Magnetization steps of spins 1 on a 10-site fragment of the body-centred cubic lattice

All 10 sites have spin s = 1. H = Σ J Sᵢ·Sⱼ over 15 bonds:
J = 1 on 1–2, 1–3, 1–4, 2–6, 3–6, 3–7, 4–6, 4–7, 4–8, 5–7, 5–8, 5–9, 7–10, 8–10, 9–10
Bound the lowest energy E(S) of each total spin. With M the total Sᶻ, which M are provably the ground state's in H − hM?

Bounds on E(S) are rounded outwards (lower ones down, upper ones up), and the largest ε is rounded up. Gaps, steps and percentages come from the printed numbers.

The polarized state has E(10) = 15×1 = 15. A magnon Σ uᵢS⁻ᵢ lowers this by ε if εuᵢ = Σⱼ J sⱼ(uᵢ − uⱼ). Here Σⱼ J sⱼ is 3 on {1,3,5,6,8,10}, 2 on {2,9} and 4 on {4,7}, which leads to ε(ε − 2)(ε − 3)²(ε − 4)(ε − 5)(ε² − 4ε + 2)(ε² − 9ε + 16) = 0. The largest ε is the top root of ε² − 9ε + 16, just under 6.5616. With each spin split into 2s spins 1/2, magnons are bosons whose hard cores and SᶻSᶻ repulsion (J > 0) only raise the energy, so E(10 − k) ≥ 15 − 6.5616k, and ε is the saturation field.

For S = 8, split H − 6.2M into solvable pieces, whose minima add up to a lower bound. S(A) sums the spins on the sites A, and a ⊗ b → c gives the sizes of two spins and of their sum. M′ is a piece's own M:
  0.05 S₁·S₂ − 0.1M′ is least at 1 ⊗ 1 → 1: 0.05×(−1) − 0.1×1 = −0.15; likewise S₂·S₆, S₅·S₉ and S₉·S₁₀
  0.1 S₁·S(2,3) − 0.3M′ is least at 1 ⊗ 2 → 2: 0.1×(−1) − 0.3×2 = −0.7; likewise S₅·S(8,9), S₆·S(2,3) and S₁₀·S(8,9)
  0.3 S₄·S(1,6) − 0.9M′ is least at 1 ⊗ 2 → 2: 0.3×(−1) − 0.9×2 = −2.1; likewise S₇·S(5,10)
  0.25 S₄·S(1,8) − 0.75M′ is least at 1 ⊗ 2 → 2: 0.25×(−1) − 0.75×2 = −1.75; likewise S₄·S(6,8), S₇·S(3,5) and S₇·S(3,10)
  0.65 S(1,6)·S(2,3) − 2.6M′ is least at 2 ⊗ 2 → 3: 0.65×0 − 2.6×3 = −7.8; likewise S(5,10)·S(8,9)
  0.2 S(1,6)·S(2,4) − 0.8M′ is least at 2 ⊗ 2 → 3: 0.2×0 − 0.8×3 = −2.4; likewise S(5,10)·S(7,9)
  0.25 S(1,7)·S(3,4) − 0.75M′ is least at 2 ⊗ 2 → 2: 0.25×(−3) − 0.75×2 = −2.25; likewise S(3,4)·S(6,7), S(4,5)·S(7,8) and S(4,10)·S(7,8)
Bonds in several pieces get their full J: 0.65 + 0.2 + 0.1 + 0.05 = 1 on 1–2; 0.65 + 0.25 + 0.1 = 1 on 1–3; 0.3 + 2×0.25 + 0.2 = 1 on 1–4; 4×0.25 = 1 on 3–7, 4–7 (and bonds equivalent by symmetry). The pieces' fields total 2.6 + 0.9 + 0.8 + 2×0.75 + 0.3 + 0.1 = 6.2 on 1, 5, 6, 10; 2.6 + 0.8 + 2×0.3 + 2×0.1 = 4.2 on 2, 9; 2.6 + 4×0.75 + 2×0.3 = 6.2 on 3, 8; 0.9 + 0.8 + 6×0.75 = 6.2 on 4, 7. The field missing on single spins costs at most 2×2×1 = 4. The sum is −4×0.15 − 4×0.7 − 2×2.1 − 4×1.75 − 2×7.8 − 2×2.4 − 4×2.25 − 4 = −48, so at M = S, E(S) ≥ −48 + 6.2S.

A moment bound minimizes ⟨H⟩ requiring only ⟨O†O⟩ ≥ 0 for spin polynomials O of a given degree (at degree 3, scalars and vectors on connected sites), and that S² acts as S(S+1) in the moments used. From degree 2 it also uses two facts about a sector's lowest state: ⟨[H, Sᵢ·Sⱼ×Sₖ]⟩ = 0, and ⟨[O, [H, O]]⟩ ≥ 0 for O = Σ c Sᵢ·Sⱼ. At S = 8 the sizes are 17 (<0.1 s), 290 (0.2 s) and 1080 (1 s) moments. Certified bounds on E(S), with the pieces retuned for each S:
S | multiplets | magnons ≥ | pieces ≥ | degree 1 ≥ | degree 2 ≥ | degree 3 ≥ | trial ≤
9 | 9 | 8.438 | 8.200 | −4.233 | 8.350 | 8.438 | 8.439
8 | 45 | 1.876 | 1.600 | −9.535 | 2.568 | 2.720 | 2.732
7 | 155 | −4.685 | −4.000 | −14.193 | −2.434 | −2.250 | −2.223
6 | 405 | −11.247 | −8.834 | −18.228 | −6.733 | −6.536 | −6.498
5 | 837 | −17.808 | −12.700 | −21.655 | −10.379 | −10.184 | −10.140
4 | 1398 | −24.370 | −16.000 | −24.483 | −13.401 | −13.220 | −13.171
3 | 1890 | −30.932 | −18.112 | −26.721 | −15.807 | −15.653 | −15.604
2 | 2025 | −37.493 | −19.715 | −28.377 | −17.594 | −17.479 | −17.438
1 | 1585 | −44.055 | −20.000 | −29.464 | −18.747 | −18.679 | −18.656
0 | 603 | −50.616 | −20.000 | −30.001 | −19.282 | −19.248 | −19.246

Relative to the spectrum's width, about 15 + 19.246 = 34.246, the worst gaps to the trial energies are 92% for magnons (at S = 0), 8.3% for pieces (at S = 4), 37% for degree 1 (at S = 9), 0.70% for degree 2 (at S = 5) and 0.14% for degree 3 (at S = 3).

M = S is lowest wherever its trial energy − hS is below the lower bound − hS′ of every other spin S′. That proves these steps below saturation:
  M = 0 between h = 0 and −18.679 + 19.246 = 0.567
  M = 1 between h = −18.656 + 19.248 = 0.592 and −17.479 + 18.656 = 1.177
  M = 2 between h = −17.438 + 18.679 = 1.241 and −15.653 + 17.438 = 1.785
  M = 3 between h = −15.604 + 17.479 = 1.875 and −13.22 + 15.604 = 2.384
  M = 4 between h = −13.171 + 15.653 = 2.482 and −10.184 + 13.171 = 2.987
  M = 5 between h = −10.14 + 13.22 = 3.08 and −6.536 + 10.14 = 3.604
  M = 6 between h = −6.498 + 10.184 = 3.686 and −2.25 + 6.498 = 4.248
  M = 7 between h = −2.223 + 6.536 = 4.313 and 2.72 + 2.223 = 4.943
  M = 8 between h = 2.732 + 2.25 = 4.982 and 8.438 − 2.732 = 5.706
  M = 9 between h = 8.439 − 2.72 = 5.719 and 15 − 8.439 = 6.561
The widest of these, at 9/10 of the full M, spans 13% of the saturation field. The graph is bipartite, so Lieb–Mattis gives S = 0 at h = 0 without any numerics.